Stability against breakup of charges (−2, −2, +3, +2, −1) of masses (10, 3, 2, 1, 1) in a plane

Five point charges move in a continuous plane, with H = Σ pᵢ²/2mᵢ + Σᵢ<ⱼ qᵢqⱼ/rᵢⱼ and ħ = 1. Particles 1 to 5 have charges −2, −2, +3, +2, −1 and masses 10, 3, 2, 1, 1. E is the bottom of the spectrum, at zero total momentum. Labels such as 13 name groups of particles. Is there a bound state, and by how much?

All bounds are rounded outwards (lower ones down, upper ones up), with T rounded up. Percentages come from the printed numbers and, except the first trial function's, are rounded down.

By the HVZ theorem the continuum starts at the lowest breakup into two fragments. A trial energy proves binding only against lower bounds on those. A fragment with no attraction counts as 0, and a pair with attraction −g/r and ν = 1/mᵢ + 1/mⱼ has −2g²/ν. Triples are bounded below by a verified local energy (Barta) or by their pairs, and quadruples by a splitting into triples. Upper bounds come from Gaussians or from their own breakups. Rounded outwards:
13: g = 6, ν = 0.6, energy −120
14: g = 4, ν = 1.1, energy [−29.091, −29.090]
23: g = 6, ν = 5/6, energy −86.4
24: g = 4, ν = 4/3, energy −24
35: g = 3, ν = 1.5, energy −12
45: g = 2, ν = 2, energy −4
123: [−147.808, −147.010], at least 22% below its pair 13
124: [−31.890, −31.611], at least 8.6% below its pair 14
134: [−120.203, −120.000], not shown to be below its pair 13
135: [−122.654, −121.923], at least 1.6% below its pair 13
145: [−29.173, −29.090], not shown to be below its pair 14
234: [−86.523, −86.400], not shown to be below its pair 23
235: [−88.722, −88.276], at least 2.1% below its pair 23
245: [−24.063, −24.000], not shown to be below its pair 24
345: [−12.024, −12.000], not shown to be below its pair 35
1234: [−174.667, −158.087]
1235: [−149.108, −147.010]
1245: [−32.835, −31.611]
1345: [−125.119, −124.000]
2345: [−91.222, −90.400]

The breakups are:
fragments | their charges | energy
1234 + 5 | +1, −1 | [−174.667, −158.087]
123 + 45 | −1, +1 | [−151.808, −151.010]
1235 + 4 | −2, +2 | [−149.108, −147.010]
135 + 24 | 0, 0 | [−146.654, −145.923]
245 + 13 | −1, +1 | [−144.063, −144.000]
1345 + 2 | +2, −2 | [−125.119, −124.000]
134 + 25 | +3, −3 | [−120.203, −120.000]
235 + 14 | 0, 0 | [−117.813, −117.366]
145 + 23 | −1, +1 | [−115.573, −115.490]
2345 + 1 | +2, −2 | [−91.222, −90.400]
234 + 15 | +3, −3 | [−86.523, −86.400]
124 + 35 | −2, +2 | [−43.890, −43.611]
1245 + 3 | −3, +3 | [−32.835, −31.611]
345 + 12 | +4, −4 | [−12.024, −12.000]
125 + 34 | −5, +5 | 0
The lowest is 1234 + 5. If the lowest breakup has oppositely charged fragments, their 1/r tail binds them. So it's enough to get below the breakups whose fragments aren't oppositely charged, which lie at or above −146.654 (135 + 24). The fragments 1234 + 5 already do, so the system is bound whatever a trial function gives.

A first trial function is exp(−Σ aᵢⱼrᵢⱼ²), with a₁₃ = 160, a₁₄ = 0.14, a₂₃ = 0.55, a₂₄ = 14, a₃₅ = 0.66, a₄₅ = 0.045 and the rest zero. Its kinetic energy is Σaν ≈ (160 × 0.6 + 0.14 × 1.1 + 0.55 × 5/6 + 14 × 4/3 + 0.66 × 1.5 + 0.045 × 2) ≈ 116.4. Each ⟨1/r⟩ is √(2π/Ω), where Ω is the pair's resistance in a network of conductances aᵢⱼ: Ω₁₂ = 1.374, Ω₁₃ = 0.006246, Ω₁₄ = 1.410, Ω₁₅ = 1.430, Ω₂₃ = 1.370, Ω₂₄ = 0.07074, Ω₂₅ = 2.622, Ω₃₄ = 1.406, Ω₃₅ = 1.424, Ω₄₅ = 2.651. The potential energy is 4 × 2.138 − 6 × 31.72 − 4 × 2.111 + 2 × 2.096 − 6 × 2.142 − 4 × 9.424 + 2 × 1.548 + 6 × 2.114 − 3 × 2.101 − 2 × 1.540 ≈ −230.2. The total, about −113.8, is 35% short of −174.667.

Sums of such Gaussians, with every aᵢⱼ locally optimized as a random search adds terms, under a growing cap on their widths, give in ball arithmetic the upper bounds U. Margins are relative, and rounded down.
Gaussians | U | margin below −174.667 | below −158.087 (no proof) | seconds
1 | −114.5 | −34.5% | −27.6% | 0.07
4 | −142.0 | −18.8% | −10.2% | 0.3
12 | −145.2 | −16.9% | −8.16% | 1
35 | −157.685 | −9.73% | −0.255% | 2.1
100 | −159.844 | −8.49% | 1.11% | 4.7
300 | −160.030 | −8.38% | 1.22% | 21

The system is bound, as argued above. But U doesn't get below −174.667, so no least binding energy is proved. A separate splitting of H into triples gives E ≥ −182.85, so the binding energy is at most 24.8.

In the last trial state (⟨1/r⟩ is rounded so as to raise the energy, and ⟨r⟩ is uncertified):
pairs | qᵢqⱼ | ⟨1/r⟩ | ⟨r⟩ | ⟨r⟩ of the pair alone
12 | +4 | 14.249 | 0.110 | –
13 | −6 | 36.549 | 0.0566 | 0.0500
14 | −4 | 8.5135 | 0.223 | 0.138
15 | +2 | 3.0806 | 0.569 | –
23 | −6 | 20.884 | 0.100 | 0.0694
24 | −4 | 9.4077 | 0.215 | 0.167
25 | +2 | 2.9627 | 0.575 | –
34 | +6 | 7.2252 | 0.231 | –
35 | −3 | 3.1619 | 0.570 | 0.250
45 | −2 | 3.3585 | 0.576 | 0.500
Its potential energy is thus V ≤ −320.05, and its kinetic energy is found to be T ≤ 185.89/m₁ + 69.108/m₂ + 205.66/m₃ + 13.930/m₄ + 1.6501/m₅. For other masses the same state, best dilated, gives E ≤ −V²/(4T). That proves binding if it's below each breakup whose fragments don't have opposite charges, since a 1/r tail binds any that do. For a fragment of three or more, lighter particles keep the lower bound, and ones f times as heavy at worst multiply it by f. For example:
change | T | E ≤ | those breakups ≥ | verdict
m₁ × 0.8 | 164.69 | −155.49 | −146.66 (135 + 24) | bound
m₁ × 1.25 | 156.32 | −163.81 | −177.32 (135 + 24) | undecided
m₂ × 0.8 | 165.80 | −154.45 | −145.25 (135 + 24) | bound
m₂ × 1.25 | 155.43 | −164.75 | −147.92 (135 + 24) | bound
m₃ × 0.8 | 185.75 | −137.86 | −146.66 (135 + 24) | undecided
m₃ × 1.25 | 139.47 | −183.60 | −177.32 (135 + 24) | bound
m₄ × 0.8 | 163.52 | −156.60 | −142.87 (135 + 24) | bound
m₄ × 1.25 | 157.25 | −162.84 | −150.89 (135 + 24) | bound
m₅ × 0.8 | 160.45 | −159.60 | −146.66 (135 + 24) | bound
m₅ × 1.25 | 159.71 | −160.34 | −177.32 (135 + 24) | undecided